Young-diagram inequalities for the SU(3) period-three chain

For each n ∈ ℤ, the sites aₙ, bₙ and cₙ have three states (colours), P swaps two sites, and

H = Σₙ [4 P(aₙ, bₙ) + 3 P(bₙ, cₙ) + P(cₙ, aₙ₊₁)].

Bound the ground-state energy per cell, e, in exact rationals.

Bounds and percentage ranges are rounded outwards (lower ends down, upper ends up), but values after ≈ are rounded to the nearest. The gap and percentages come from the printed bounds.

Averaged over n, let x = ⟨P(aₙ, bₙ)⟩, y = ⟨P(bₙ, cₙ)⟩ and z = ⟨P(cₙ, aₙ₊₁)⟩, so that e = 4x + 3y + z. A block here is two groups of sites, with one coupling inside each and one between them. The sum P(A) of all swaps in a group equals Σ(column − row) over the boxes of its Young diagram, which has at most three rows and is written by row lengths. The swaps across are P(A; B) = P(A ∪ B) − P(A) − P(B), and α⊗β → γ gives the diagrams of A, B and A ∪ B. A block's lowest level is a linear inequality on the means, and a linear program combines these.

Single bonds give x ≥ −1, y ≥ −1 and z ≥ −1, so e ≥ −4 − 3 − 1 = −8. Such blocks of three, four, five or six gain nothing in x, y and z alone.

Bring in the uncoupled p = ⟨P(aₙ, cₙ)⟩, which must cancel in the end:
- 2P(a₁, c₁; b₁) − P(a₁, c₁) is least for [11]⊗[1] → [111], at 2(−3 + 1) − (−1) = −3, tied with [2]⊗[1] → [21], so 2x + 2y − p ≥ −3.
- P(a₁, b₁, a₂; c₁) is least for [21]⊗[1] → [211], at −2 − 0 = −2, so y + z + p ≥ −2.
Then e = 2x + (2x + 2y − p) + (y + z + p) ≥ −2 − 3 − 2 = −7. An optimal point is x = −1, y = −1, z = 0, p = −1.

All two-group blocks of up to six among seven consecutive sites (ordered a₁, b₁, c₁, a₂, …), with 18 unknowns, stay at −7. The uncoupled p was picked with hindsight, by trying subsets of the means in this program's certificate.

From above, take products of antisymmetrized blocks. A swap is −1 inside one, and between blocks its mean is the chance of equal colours. Periods of 1, 2, 3 and 4 cells were searched.
- Single sites, repeated every cell: give colour 1 to a₁, colour 2 to b₁ and colour 3 to c₁. Then x = 0, y = 0 and z = 0, so e ≤ 0.
- Pairs, repeated every cell: antisymmetrize a₁b₁ in colours {1, 2}; give colour 3 to c₁. Then x = −1, y = 0 and z = 0, so e ≤ −4.
- Up to three sites, repeated every cell: antisymmetrize a₁b₁c₁ in a singlet. Then x = −1, y = −1 and z = 1/3, so e ≤ −20/3 ≈ −6.6667.

Numerically, weighted clusters of 9 sites certify e ≥ −6.7821 (0.9 s for the best cluster tried), and a matrix-product state of bond dimension 32 certifies e ≤ −6.7743 (2 s). The gap between the rational bounds −7 and −20/3 is 0.333, about 3.5% of the best upper bound's depth below the infinite-temperature energy of 8/3. By the numerical bounds, the rational lower bound's own error is 65 to 68% of that gap.

The matrix-product state has x = −0.986, y = −0.980, z = 0.109 and p = −0.945 (uncertified). Its excess over −7 is the sum of each inequality's slack times its multiplier:

inequality | slack | multiplier | product
x ≥ −1 | 0.014 | 2 | 0.028
2x + 2y − p ≥ −3 | 0.013 | 1 | 0.013
y + z + p ≥ −2 | 0.184 | 1 | 0.184

These products, from the rounded means, add up to 0.225.